The anatomy of a DQG certificate for dicyanoacetylene (C₄N₂), (8e, 8o)

The model geometry is linear, with these bond lengths in Å: C1–N1, C4–N2 1.15; C1–C2, C3–C4 1.36; C2–C3 1.22. H is the Coulomb Hamiltonian of 8 electrons in the 8 natural orbitals of a ¹Ag CASSCF/def2-SVP solution, with 15 inner orbitals (7 ag, 6 b₁u, 1 b₂u, 1 b₃u) kept full. This finite model is defined by its integrals in double precision, and its lower bounds say nothing about the continuum.

Orbitals (D2h labels; main atomic weights):
1 (b₂g), 2 (b₃g): π(C–N); C1/C4 2p 50%, N 2p 47%
3 (b₂u), 4 (b₃u): π(C–N); N 2p 56%, C1/C4 2p 42%
5 (b₂g), 6 (b₃g): π*(C–N); N 2p 52%, C1/C4 2p 42%
7 (b₂u), 8 (b₃u): π*(C–N); C1/C4 2p 52%, N 2p 43%

The determinant Φ with occupations |22220000⟩ lies at −260.0563 hartree. E is H's lowest singlet eigenvalue, in millihartree (mEh) from there, and −E will be called the correlation energy. Which spin and symmetry blocks of the D, Q and G conditions carry the lower bound, and which squares hold its slack?

Energy bounds are rounded outwards (lower ones down, upper ones up). The gaps and percentages that follow come from the printed numbers, except the channels' shares in Φ and Ψ, which are rounded to add up to 100%.

⟨H⟩ is linear in the one- and two-electron density matrices (the moments), so its minimum under conditions that every state obeys is a lower bound, here certified in interval arithmetic. The minimizing moments are called the optimum. With annihilators a, occupations n = a†a and their total N, ⟨B†B⟩ ≥ 0 for any linear combination B of monomials aa (D), a†a† (Q) or a†a (G). For aaa (T1) or a†aa (T2), the three-electron terms cancel in ⟨B†B + BB†⟩ ≥ 0. T2′ is ⟨B†B + CC†⟩ ≥ 0, where C is of type a†aa and B adds single annihilators to it. The moments are spin-invariant, and obey the sum rules ⟨X(N − 8)⟩ = ⟨XS_z⟩ = 0 for X = 1 or a†a. So the 8 electrons form 10 singlet and 18 triplet pairs, as do the 8 holes. The singlet operators are P(p,q) = (a_p↑a_q↓ + a_q↑a_p↓)/√2, P(p,p) = a_p↑a_p↓ and C(p,q) = (a†_p↑a_q↑ + a†_p↓a_q↓)/√2, and the triplets are represented by R(p,q) = a_p↑a_q↑ and M(p,q) = a†_p↑a_q↓. Each condition thus splits into a singlet and a triplet channel, which are matrices with a row for each operator.

Full CI (468 ¹Ag functions) gives a state Ψ with the leading weights |22220000⟩ 0.879, |21120110⟩ 0.017, |12211001⟩ 0.017, |22111100⟩ 0.0078, |11221100⟩ 0.0061, |22202000⟩ 0.0060 and occupations 1.939, 1.939, 1.932, 1.932, 0.071, 0.071, 0.058, 0.058. Ψ proves E ≤ −165.707 and is numerically exact, so a lower bound's gap to that is its own slack. DQG gives E ≥ −172.85 in 0.09 s, a gap of 7.143 mEh, or 4.3% of the correlation energy.

The multipliers found write H − L = Σ w B†B, with L the bound and w ≥ 0 in mEh, up to the sum rules and the spin average. So in Φ the squares add up to −L = 172.85 mEh. These are the largest, with the leading terms of each normalized B (all such details are uncertified).
block | terms of B that annihilate Φ | its other terms | w | ⟨B†B⟩ in Φ | product
G singlet Ag | 0.48 C(3,7) − 0.48 C(4,8) + 0.48 C(1,5) + … | 0.15 C(5,1) + 0.15 C(6,2) + 0.14 C(7,3) − 0.14 C(8,4) + … | 880 | 0.084 | 73.9
G singlet B₁u | 0.49 C(1,8) − 0.49 C(2,7) − 0.42 C(3,6) + … | −0.14 C(5,4) − 0.14 C(6,3) − 0.13 C(7,2) + 0.13 C(8,1) | 725 | 0.069 | 50.0
G singlet B₁u | 0.37 C(5,8) − 0.37 C(6,7) − 0.33 C(1,4) + … | −0.05 C(5,4) − 0.05 C(6,3) − 0.04 C(7,2) + 0.04 C(8,1) | 1809 | 0.0087 | 15.7
G triplet Ag | 0.50 M(3,7) − 0.50 M(4,8) + 0.48 M(1,5) + … | −0.09 M(5,1) − 0.09 M(6,2) − 0.09 M(7,3) + 0.09 M(8,4) | 272 | 0.030 | 8.16
That is 85% of the sum.

In Ψ they add up to the gap, and the bound would be exact if every B annihilated Ψ. These are the largest there.
block | terms of B that annihilate Φ | its other terms | w | ⟨B†B⟩ in Ψ | product
G singlet Ag | 0.48 C(3,7) − 0.48 C(4,8) + 0.48 C(1,5) + … | 0.15 C(5,1) + 0.15 C(6,2) + 0.14 C(7,3) − 0.14 C(8,4) + … | 880 | 0.0015 | 1.32
G singlet B₁u | 0.49 C(1,8) − 0.49 C(2,7) − 0.42 C(3,6) + … | −0.14 C(5,4) − 0.14 C(6,3) − 0.13 C(7,2) + 0.13 C(8,1) | 725 | 0.0015 | 1.09
G singlet Au | 0.49 C(1,7) − 0.49 C(2,8) + 0.49 C(3,5) + … | −0.01 C(5,3) − 0.01 C(6,4) + … | 256 | 0.0019 | 0.486
G singlet B₁u | 0.49 C(1,8) + 0.49 C(2,7) + 0.49 C(3,6) + … | 0.01 C(5,4) − 0.01 C(6,3) + … | 256 | 0.0019 | 0.486
That is 47% of the sum.

Each channel's share of those two sums, over all its squares before rounding, and the bound without it:
channel | rows | in Φ | in Ψ | E ≥ without it | factor on the gap
D singlet | 36 | 5% | 4% | −175.49 | ×1.37
D triplet | 28 | < 1% | 4% | −173.14 | ×1.04
Q singlet | 36 | 4% | 2% | −175.17 | ×1.32
Q triplet | 28 | < 1% | 2% | −172.96 | ×1.02
G singlet | 64 | 81% | 81% | −2972 | ×393
G triplet | 64 | 10% | 7% | −182.64 | ×2.37

Without the G singlet, the optimum violates G, for example on orbitals 2, 3 [π(C–N)]. Take B₁ = a†₃↓a₂↓ and B₂ = a†₂↑a₃↑.
rounded mean of | Ψ | optimum
B₁†B₁ = n₂↓(1−n₃↓) = n₂↓ − n₂↓n₃↓ | 0.033 | 0.258
B₂†B₂ = (1−n₂↑)n₃↑ = n₃↑ − n₂↑n₃↑ | 0.030 | 0.227
B₁†B₂ = a†₂↓a₃↓a†₂↑a₃↑ = a†₂↑a†₂↓a₃↓a₃↑ | 0.010 | −0.367
In the last column the cross term's size exceeds the Cauchy–Schwarz limit √(0.258×0.227) = 0.242. For B = B₁ + B₂, ⟨B†B⟩ = 0.258 + 0.227 − 2×0.367 = −0.249, against 0.083 in Ψ.

Without the G triplet, the optimum violates G, for example on orbitals 1, 2, 3, 4 [π(C–N)]. Take B₁ = a†₃↑a₂↓, B₂ = a†₂↑a₃↓ and B₃ = a†₁↑a₄↓.
rounded mean of | Ψ | optimum
B₁†B₁ = n₂↓(1−n₃↑) = n₂↓ − n₂↓n₃↑ | 0.023 | 0.015
B₂†B₂ = (1−n₂↑)n₃↓ = n₃↓ − n₂↑n₃↓ | 0.020 | 0.010
B₃†B₃ = (1−n₁↑)n₄↓ = n₄↓ − n₁↑n₄↓ | 0.020 | 0.010
B₁†B₂ = a†₂↓a₃↑a†₂↑a₃↓ = −a†₂↑a†₂↓a₃↓a₃↑ | −0.010 | −0.012
B₁†B₃ = a†₂↓a₃↑a†₁↑a₄↓ = −a†₁↑a†₂↓a₄↓a₃↑ | −0.003 | −0.010
B₂†B₃ = a†₃↓a₂↑a†₁↑a₄↓ = −a†₁↑a†₃↓a₄↓a₂↑ | −0.002 | −0.010
For B = B₁ + B₂ + B₃, the last column gives ⟨B†B⟩ = 0.015 + 0.010 + 0.010 − 2×0.012 − 2×0.010 − 2×0.010 = −0.029, against 0.033 in Ψ.

Without the D singlet, the optimum violates D, for example on orbitals 1, 4 [π(C–N)] and 8 [π*(C–N)]. Take B₁ = a₁↓a₁↑, B₂ = a₄↓a₄↑ and B₃ = a₈↓a₈↑.
rounded mean of | Ψ | optimum
B₁†B₁ = n₁↑n₁↓ | 0.9487 | 0.9511
B₂†B₂ = n₄↑n₄↓ | 0.9442 | 0.9454
B₃†B₃ = n₈↑n₈↓ | 0.0087 | 0.0117
B₁†B₂ = a†₁↑a†₁↓a₄↓a₄↑ | 0.0098 | 0.0133
B₁†B₃ = a†₁↑a†₁↓a₈↓a₈↑ | −0.0596 | −0.0855
B₂†B₃ = a†₄↑a†₄↓a₈↓a₈↑ | −0.0635 | −0.0758
For B = B₁ + B₂ + 10B₃, the last column gives ⟨B†B⟩ = 0.9511 + 0.9454 + 100×0.0117 + 2×0.0133 − 20×0.0855 − 20×0.0758 = −0.1329, against 0.3205 in Ψ.

Without the Q singlet, the optimum violates Q, for example on orbitals 3 [π(C–N)] and 6, 7 [π*(C–N)]. Take B₁ = a†₇↑a†₇↓, B₂ = a†₆↑a†₆↓ and B₃ = a†₃↑a†₃↓.
rounded mean of | Ψ | optimum
B₁†B₁ = (1−n₇↑)(1−n₇↓) = 1 − n₇↑ − n₇↓ + n₇↑n₇↓ | 0.9510 | 0.9546
B₂†B₂ = (1−n₆↑)(1−n₆↓) = 1 − n₆↑ − n₆↓ + n₆↑n₆↓ | 0.9419 | 0.9440
B₃†B₃ = (1−n₃↑)(1−n₃↓) = 1 − n₃↑ − n₃↓ + n₃↑n₃↓ | 0.0120 | 0.0127
B₁†B₂ = a₇↓a₇↑a†₆↑a†₆↓ = a†₆↑a†₆↓a₇↓a₇↑ | 0.0096 | 0.0109
B₁†B₃ = a₇↓a₇↑a†₃↑a†₃↓ = a†₃↑a†₃↓a₇↓a₇↑ | −0.0635 | −0.0734
B₂†B₃ = a₆↓a₆↑a†₃↑a†₃↓ = a†₃↑a†₃↓a₆↓a₆↑ | −0.0797 | −0.1003
For B = B₁ + B₂ + 9B₃, the last column gives ⟨B†B⟩ = 0.9546 + 0.9440 + 81×0.0127 + 2×0.0109 − 18×0.0734 − 18×0.1003 = −0.1775, against 0.3065 in Ψ.

Without the D triplet, the optimum violates D, for example on orbitals 3, 4 [π(C–N)] and 5, 6, 7, 8 [π*(C–N)]. Take B₁ = a₄↑a₃↑, B₂ = a₈↑a₇↑ and B₃ = a₆↑a₅↑.
rounded mean of | Ψ | optimum
B₁†B₁ = n₃↑n₄↑ | 0.9358 | 0.9325
B₂†B₂ = n₇↑n₈↑ | 0.0026 | 0.0048
B₃†B₃ = n₅↑n₆↑ | 0.0039 | 0.0044
B₁†B₂ = a†₃↑a†₄↑a₈↑a₇↑ | 0.0282 | 0.0413
B₁†B₃ = a†₃↑a†₄↑a₆↑a₅↑ | 0.0341 | 0.0669
B₂†B₃ = a†₇↑a†₈↑a₆↑a₅↑ | 0.0021 | −0.0035
For B = B₁ − 5B₂ − 6B₃, the last column gives ⟨B†B⟩ = 0.9325 + 25×0.0048 + 36×0.0044 − 10×0.0413 − 12×0.0669 − 60×0.0035 = −0.2149, against 0.5760 in Ψ.

Dropping a single symmetry block of G gives these lower bounds, and factors on the gap.
symmetry | rows | singlet | triplet
Ag | 16 | −668 (×70.3) | −177.54 (×1.66)
B₁g | 16 | −183.23 (×2.45) | −172.89 (×1.01)
Au | 16 | −183.21 (×2.45) | −173.05 (×1.03)
B₁u | 16 | −2972 (×393) | −182.21 (×2.31)

Adding three-index channels to DQG, one at a time:
added | rows | E ≥ | gap closed | seconds
T1 doublet | 168 | −170.42 | 34% | 0.2
T1 quartet | 56 | −172.41 | 6.2% | 0.1
T2′ doublet | 520 | −167.374 | 77% | 0.9
T2′ quartet | 224 | −170.27 | 36% | 0.2
all four | 968 | −167.374 | 77% | 1.3